Casimir bounds for Mn₈Ni₂ as a ring of 10 with second-neighbour bonds

Sites 1, 2, 4, 5, 6, 7, 9, 10 are Mn²⁺ (s = 5/2); sites 3, 8 are Ni²⁺ (s = 1). H = Σ J Sᵢ·Sⱼ over 20 bonds (model values, cm⁻¹):
J = 12 on 2–3, 3–4, 7–8, 8–9
J = 6 on 1–2, 4–5, 6–7, 9–10
J = 4 on 1–3, 3–5, 6–8, 8–10
J = 3 on 1–9, 1–10, 2–4, 2–10, 4–6, 5–6, 5–7, 7–9
Bound E₀, the lowest of its 1.5×10⁷ energies, by splitting H into solvable pieces.

Bounds are rounded outwards (lower ones down, upper ones up). Gaps, the slack and its shares come from the printed numbers.

If H is a sum of pieces, E₀ is at least the sum of their lowest eigenvalues. S(A) sums the spins on the sites A, so S(A)² = Σ s(s+1) + 2Σ Sᵢ·Sⱼ. Two such spins of sizes a and b, coupled to c (written a ⊗ b → c), have S(A)·S(B) = [c(c+1) − a(a+1) − b(b+1)]/2. Images are under the 4 symmetries generated by (1 5)(2 4)(6 10)(7 9) and (1 6)(2 7)(3 8)(4 9)(5 10).

Minimizing each bond, E₀ ≥ −4×6×(5/2)×(5/2 + 1) − 4×4×1×(5/2 + 1) − 8×3×(5/2)×(5/2 + 1) − 4×12×1×(5/2 + 1) = −644. That would need S₁·S(2,3,9,10) = −3×8.75 − 3.5 = −29.75, below its minimum −23.75.

A star is a site with some of its neighbours. A linear program shares the couplings among stars:
  2.5 S₃·S(1,2,4,5) ≥ −2.5×1×(10 + 1) = −27.5; likewise S₈·S(6,7,9,10)
  1.5 S₁·S(2,3,10) ≥ −1.5×(5/2)×(6 + 1) = −26.25; likewise S₅·S(3,4,6), S₆·S(5,7,8) and S₁₀·S(1,8,9)
  1.5 S₂·S(1,3,4) ≥ −1.5×(5/2)×(6 + 1) = −26.25; likewise S₄·S(2,3,5), S₇·S(6,8,9) and S₉·S(7,8,10)
  3 S₂·S(1,3,10) ≥ −3×(5/2)×(6 + 1) = −52.5; likewise S₄·S(3,5,6), S₇·S(5,6,8) and S₉·S(1,8,10)
  5 S₃·S(2,4) ≥ −5×1×(5 + 1) = −30; likewise S₈·S(7,9)
Pairs in several pieces get their full J: 3 + 2×1.5 = 6 on 1–2; 2.5 + 1.5 = 4 on 1–3; 2×1.5 = 3 on 1–10, 2–4; 5 + 3 + 2.5 + 1.5 = 12 on 2–3 (and pairs equivalent by symmetry). So E₀ ≥ −2×27.5 − 4×26.25 − 4×26.25 − 4×52.5 − 2×30 = −535. No weights do better: ⟨Sᵢ·Sⱼ⟩ = −8.25 on 1–2, 4–5, 6–7, 9–10; −2.5 on 1–3, 3–5, 6–8, 8–10; −6.25 on 1–9, 2–4, 2–10, 4–6, 5–7, 7–9; −6.75 on 1–10, 5–6; −3 on 2–3, 3–4, 7–8, 8–9 obeys all such inequalities at this energy. But it makes S(1,2,10)² = 26.25 + 2×(−8.25 − 6.75 − 6.25) = −16.25, below its minimum 0.75.

Adding triangles:
  0.5 S₂·S(1,3,10) ≥ −0.5×(5/2)×(6 + 1) = −8.75; likewise S₄·S(3,5,6), S₇·S(5,6,8) and S₉·S(1,8,10)
  2 S(1,2,3)² ≥ 0; likewise S(3,4,5)², S(6,7,8)² and S(8,9,10)²
  0.75 S(1,2,10)² ≥ 0.75×(1/2)×(3/2) = 0.5625; likewise S(1,9,10)², S(4,5,6)² and S(5,6,7)²
  S₂·S(3,10) ≥ −(5/2)×(7/2 + 1) = −11.25; likewise S₄·S(3,6), S₇·S(5,8) and S₉·S(1,8)
  1.5 S(2,3,4)² ≥ 0; likewise S(7,8,9)²
  3.5 S₃·S(2,4) ≥ −3.5×1×(5 + 1) = −21; likewise S₈·S(7,9)
Pairs in several pieces get their full J: 4 + 1.5 + 0.5 = 6 on 1–2; 1.5 + 1 + 0.5 = 3 on 1–9; 2×1.5 = 3 on 1–10; 4 + 3.5 + 3 + 1 + 0.5 = 12 on 2–3 (and pairs equivalent by symmetry). Subtract the squares' s(s+1) terms, 31×8.75 + 11×2 = 293.25. So E₀ ≥ −4×8.75 + 4×0.5625 − 4×11.25 − 2×21 − 293.25 = −413. Bicliques such as S(1,2)·S(3,10) gain nothing.

S(A)², S(B)² and S(A)·S(B) commute, so mixed pieces are solvable too, bonded or not:
  −(9/10) S₂·S(4…9) + (19/40) S(4…9)² is least at 5/2 ⊗ 3/2 → 4: −(9/10)×(15/4) + (19/40)×(15/4) = −51/32 [4 images]
  −(11/20) S(2,3)·S(5…9) + (9/20) S(2,3)² + (1/8) S(5…9)² is least at 7/2 ⊗ 7 → 21/2: −(11/20)×(49/2) + (9/20)×(63/4) + (1/8)×56 = 49/80 [4 images]
  3 S(3,8)·S(2,4,7,9) + (77/20) S(3,8)² + (9/20) S(2,4,7,9)² is least at 2 ⊗ 6 → 4: 3×(−14) + (77/20)×6 + (9/20)×42 = 0
  (3/4) S(2,3)·S(1,4,10) + (39/40) S(2,3)² + (1/8) S(1,4,10)² is least at 5/2 ⊗ 15/2 → 5: (3/4)×(−85/4) + (39/40)×(35/4) + (1/8)×(255/4) = 9/16 [4 images]
  (1/20) S(1,2,9,10)² ≥ 0; likewise S(4,5,6,7)²
  −(7/5) S₃·S(6,7,8) + (4/5) S(6,7,8)² is least at 1 ⊗ 0 → 1: −(7/5)×0 + (4/5)×0 = 0 [4 images]
  (7/5) S₂·S(1,3) + (1/2) S(1,3)² is least at 5/2 ⊗ 7/2 → 1: (7/5)×(−45/4) + (1/2)×(63/4) = −63/8 [4 images]
  (1/10) S₂·S₇ ≥ −(1/10)×(5/2)×(5/2 + 1) = −7/8; likewise S₄·S₉
  (1/10) S₃·S₈ ≥ −(1/10)×1×(1 + 1) = −1/5
Pairs in several pieces get their full J: 8/5 + 7/5 + 2×19/20 + 3/4 + 1/4 + 1/10 = 6 on 1–2; 8/5 + 1 + 19/20 + 3/4 + 1/4 − 11/20 = 4 on 1–3; 19/20 + 2×1/4 − 11/20 − 9/10 = 0 on 1–4, 1–7; 19/20 + 3/4 + 1/4 − 11/20 − 7/5 = 0 on 1–8; 2×19/20 + 3/4 + 1/4 + 1/10 = 3 on 1–9; 2×19/20 + 4×1/4 + 1/10 = 3 on 1–10; 3 + 39/20 + 8/5 + 7/5 + 2×19/20 + 9/10 + 3/4 + 2×1/4 = 12 on 2–3; 2×19/20 + 9/10 + 2×3/4 + 2×1/4 − 2×9/10 = 3 on 2–4; 2×19/20 + 9/10 + 1/10 − 2×11/20 − 2×9/10 = 0 on 2–7, 2–9; 3 + 19/20 − 3×11/20 − 9/10 − 7/5 = 0 on 2–8; 77/10 + 1/10 − 4×11/20 − 4×7/5 = 0 on 3–8 (and pairs equivalent by symmetry). Subtract the squares' s(s+1) terms, (293/10)×(35/4) + 21×2 = 2387/8. So E₀ ≥ −4×51/32 + 4×49/80 + 4×9/16 − 4×63/8 − 2×7/8 − 1/5 − 2387/8 = −667/2.

Any state's mean energy bounds E₀ from above. A collinear state with 2, 4, 7, 9 down frustrates 1–3, 1–10, 2–4, 3–5, 5–6, 6–8, 7–9, 8–10 and gives −4×37.5 − 4×30 − 4×18.75 + 4×10 + 4×18.75 = −230. In a coupled state Sᵢ acts as gᵢS(A) (projection theorem), with g = 1 at first. Joining A to B adds the energy K times the product S(A)·S(B), where K = Σ J gᵢgⱼ over the bonds between them:
  Align S(1,10) to 5: g = 1/2, inner bonds 3×6.25 = 18.75.
  Align S(5,6) to 5: g = 1/2, inner bonds 3×6.25 = 18.75.
  S₃ with S₄, 1 ⊗ 5/2 → 3/2: product (3.75 − 2 − 8.75)/2 = −3.5, K = 12, energy −42; g scales by (2 − 3.5)/3.75 = −2/5 and 7/5.
  S(5,6) with S₇, 5 ⊗ 5/2 → 5/2: product (8.75 − 30 − 8.75)/2 = −15, K = 3×(1/2) + 6×(1/2) = 4.5, energy −67.5; g scales by (30 − 15)/8.75 = 12/7 and −5/7.
  S(3,4) with S(5,6,7), 3/2 ⊗ 5/2 → 1: product (2 − 3.75 − 8.75)/2 = −5.25, K = 4×(−2/5)×(6/7) + 6×(6/7)×(7/5) + 3×(6/7)×(7/5) = 66/7, energy −49.5; g scales by (3.75 − 5.25)/2 = −3/4 and 7/4.
  S₂ with S(3…7), 5/2 ⊗ 1 → 7/2: product (15.75 − 8.75 − 2)/2 = 2.5, K = 12×(3/10) + 3×(−21/20) = 0.45, energy 1.125; g scales by (8.75 + 2.5)/15.75 = 5/7 and 2/7.
  S(1,10) with S(2…7), 5 ⊗ 7/2 → 3/2: product (3.75 − 30 − 15.75)/2 = −21, K = 6×(1/2)×(5/7) + 4×(3/35)×(1/2) + 3×(1/2)×(5/7) = 237/70, energy −71.1; g scales by (30 − 21)/3.75 = 12/5 and −7/5.
  S(1…7,10) with S₈, 3/2 ⊗ 1 → 5/2: product (8.75 − 3.75 − 2)/2 = 1.5, K = 4×(−3/5) + 12×(1/2) + 4×(6/5) = 8.4, energy 12.6; g scales by (3.75 + 1.5)/8.75 = 3/5 and 2/5.
  S(1…8,10) with S₉, 5/2 ⊗ 5/2 → 0: product (0 − 8.75 − 8.75)/2 = −8.75, K = 3×(18/25) + 3×(3/10) + 12×(2/5) + 6×(18/25) = 12.18, energy −106.575.
So E₀ ≤ 2×18.75 − 42 − 67.5 − 49.5 + 1.125 − 71.1 + 12.6 − 106.575 = −285.45, with S = 0.

method | certified E₀ | relative gap to −307.86
20 bonds | ≥ −644.00 | 109%
+ 110 stars | ≥ −535.00 | 74%
+ 10 triangles | ≥ −413.00 | 34%
+ 10 bicliques | ≥ −413.00 | 34%
26 pieces as above | ≥ −333.50 | 8.3%
best mixed pieces found (0.8 s) | ≥ −330.78 | 7.4%
SDP, ⟨O†O⟩ ≥ 0 for O linear in the spins (15 moments, <0.1 s) | ≥ −362.69 | 18%
SDP, O quadratic (300 moments, 0.3 s) | ≥ −311.92 | 1.3%
collinear | ≤ −230.00 | 25%
coupled | ≤ −285.45 | 7.3%
matrix-product state (80 multiplets kept, S = 0, 2 s) | ≤ −307.86 | 0

Uncertified ⟨Sᵢ·Sⱼ⟩, averaged over images, in the matrix-product state (coupled state in brackets): −7.42 (−6.90) on 1–2, 0.72 (0.45) on 1–3, −6.19 (−6.90) on 1–9, 5.97 (6.25) on 1–10, −1.85 (−1.38) on 2–3, −2.34 (−2.63) on 2–4. The last split's slack, −307.86 + 333.5 = 25.64, divides among its pieces by how far their means in that state (from unrounded correlations) exceed their minima:
piece | mean | minimum | share with images
−1.4 S₃·S(6,7,8) + 0.8 S(6,7,8)² | 1.43 | 0 | 22%
−0.9 S₂·S(4…9) + 0.475 S(4…9)² | −0.26 | −51/32 | 21%
1.4 S₂·S(1,3) + 0.5 S(1,3)² | −6.88 | −7.875 | 16%
3 S(3,8)·S(2,4,7,9) + 3.85 S(3,8)² + 0.45 S(2,4,7,9)² | 3.7 | 0 | 14%
−0.55 S(2,3)·S(5…9) + 0.45 S(2,3)² + 0.125 S(5…9)² | 1.34 | 0.6125 | 11%
0.75 S(2,3)·S(1,4,10) + 0.975 S(2,3)² + 0.125 S(1,4,10)² | 1.10 | 0.5625 | 8%
0.1 S₂·S₇ | −0.24 | −0.875 | 5%
0.05 S(1,2,9,10)² | 0.16 | 0 | 1%
0.1 S₃·S₈ | 0.04 | −0.2 | 1%
Rounding makes the shares total 99%.